How a potential on S6 polarizes the rest of 2-aminothiazole

2-Aminothiazole, C₃H₄N₂S, has the SMILES Nc1nccs1, whose order numbers its heavy atoms. It is held planar, with these (y, z) in Å: N1 (0.10, 2.07), C2 (0.07, 0.70), N3 (−1.05, 0.02), C4 (−0.77, −1.33), C5 (0.55, −1.67), S6 (1.50, −0.25), H on N1 (−0.78, 2.56), H on N1 (0.96, 2.59). The other hydrogens lie on the outer bisectors, with C–H = 1.09 Å. Ĥ is the Coulomb Hamiltonian of 8 π electrons (44 more are frozen) in 6 orbitals: π₁² π₂² π₃² π₄² of Hartree–Fock (RHF) in cc-pVDZ, and the 2 virtual π combinations closest to the STO-3G space. Its rounded integrals define a finite-basis problem, not the continuum one. Energies are in Eh, with totals counted from E(RHF) = −622.361 Eh. The Fock levels are π₁ −0.580 (31% on C2), π₂ −0.462 (53% on N1), π₃ −0.381 (53% on S6), π₄ −0.297 (33% on C5), π₅ 0.242 (38% on C2) and π₆ 0.346 (37% on C4). Percentages are uncertified weights of orbitals on atoms and, below, of vectors in excitations i → a of the RHF determinant (only the largest are listed).

ψ is the lowest of 105 ¹A′ states (in Cs), with energy E₀. Let O_b be the number of π electrons on atom b, in Löwdin-orthogonalized projections of the valence STO-3G functions. Adding −εO_a to Ĥ, where a is S6, changes ⟨O_b⟩ by εR_b to first order. Bound R_b, first when b is N3. Bounds are rounded outwards. Widths are taken from the printed bounds; other table entries, intermediate steps and diagnostics use unrounded values.

As an exception, the self-response's ratio to the uncoupled one comes from the printed numbers. Its range is rounded outwards.

R_b = 2⟨f|K⁻¹|g⟩, where K = Ĥ − E₀, and f and g are the parts of O_aψ and O_bψ orthogonal to ψ. An untimed diagonalization, then verified, supplies ψ and the gap in K ⪰ Δ for each symmetry in which f has a part:
symmetry | states | lowest state | Δ | f consists of | ‖f‖ | ‖g‖ | ⟨f, g⟩
¹A′ | 104 | 27% π₄ → π₆ | 0.326 | 58% π₃ → π₅ and 15% π₁ → π₅ | 0.4421 | 0.592 | −0.0122

For any x and y, with residuals r = f − Kx and s = g − Ky, J = ⟨f, y⟩ + ⟨x, s⟩ is off by ⟨r|K⁻¹|s⟩. As ‖2K⁻¹ − 1/Δ‖ ≤ 1/Δ, R_b lies in 2J + (⟨r, s⟩ ± ‖r‖‖s‖)/Δ (Barnsley–Robinson). With x = y = 0 this is (−0.01221 ± 0.4421×0.5920)/0.326 ≈ [−0.85, 0.77]. Taking x = f/ω, with f's mean excitation energy ω = 0.425, and y likewise, gives −0.0825 + (0.001118 ± 0.1075×0.1361)/0.326 ≈ [−0.124, −0.034]. Later rows make J stationary in larger spaces: the span of O_cψ over all atoms c, or excitations of the determinant. Widths are relative to the uncertified R_b = −0.0775.
x and y | dimension | ms | 2J | centre shift | ± | R_b | relative width | R_a
x = y = 0 | 0 | 0.5 | 0 | −0.037 | 0.803 | [−0.85, 0.77] | 2090% | [0.00, 1.20]
x ∝ f, y ∝ g | 1 | 0.4 | −0.0825 | 0.0034 | 0.0449 | [−0.124, −0.034] | 116% | [0.920, 0.992]
span of all O_cψ | 5 | 0.7 | −0.0787 | −0.0017 | 0.0361 | [−0.117, −0.044] | 94% | [0.927, 0.988]
singles | 8 | 0.7 | −0.036 | −0.053 | 0.292 | [−0.39, 0.21] | 774% | [0.78, 1.34]
up to doubles | 44 | 0.6 | −0.061 | −0.025 | 0.145 | [−0.24, 0.06] | 387% | [0.89, 1.16]
up to triples | 84 | 0.6 | −0.0753 | −0.0058 | 0.0129 | [−0.094, −0.068] | 34% | [0.955, 0.982]

2J is no bound off the diagonal: it is too high in the row 'singles' and too low in 'x ∝ f, y ∝ g'. The 5 vectors made from the correlated ψ give an interval 4.1 times narrower than the 44 excitations of the determinant.

For all atoms, beside the uncertified sum over uncoupled RHF orbitals:
b | bonds from S6 | ⟨f, g⟩ | uncoupled | x ∝ f, y ∝ g | span of all O_cψ | up to triples | first of all the trial spaces to fix the sign
S6 | 0 | 0.1955 | 0.658 | [0.920, 0.992] | [0.927, 0.988] | [0.955, 0.982] | x ∝ f, y ∝ g
C2 | 1 | −0.0823 | −0.271 | [−0.374, −0.282] | [−0.367, −0.289] | [−0.345, −0.320] | x ∝ f, y ∝ g
C5 | 1 | −0.0701 | −0.098 | [−0.358, −0.268] | [−0.351, −0.276] | [−0.329, −0.309] | x ∝ f, y ∝ g
N1 | 2 | −0.0151 | −0.071 | [−0.142, −0.083] | [−0.133, −0.096] | [−0.128, −0.102] | x ∝ f, y ∝ g
N3 | 2 | −0.0122 | −0.074 | [−0.124, −0.034] | [−0.117, −0.044] | [−0.094, −0.068] | x ∝ f, y ∝ g
C4 | 2 | −0.0159 | −0.144 | [−0.155, −0.080] | [−0.153, −0.088] | [−0.127, −0.114] | x ∝ f, y ∝ g

Alternation of the sign with the number of bonds provably fails at N1, N3 and C4. By the best bounds on R_a, the self-response is 1.45 to 1.50 times the uncoupled one.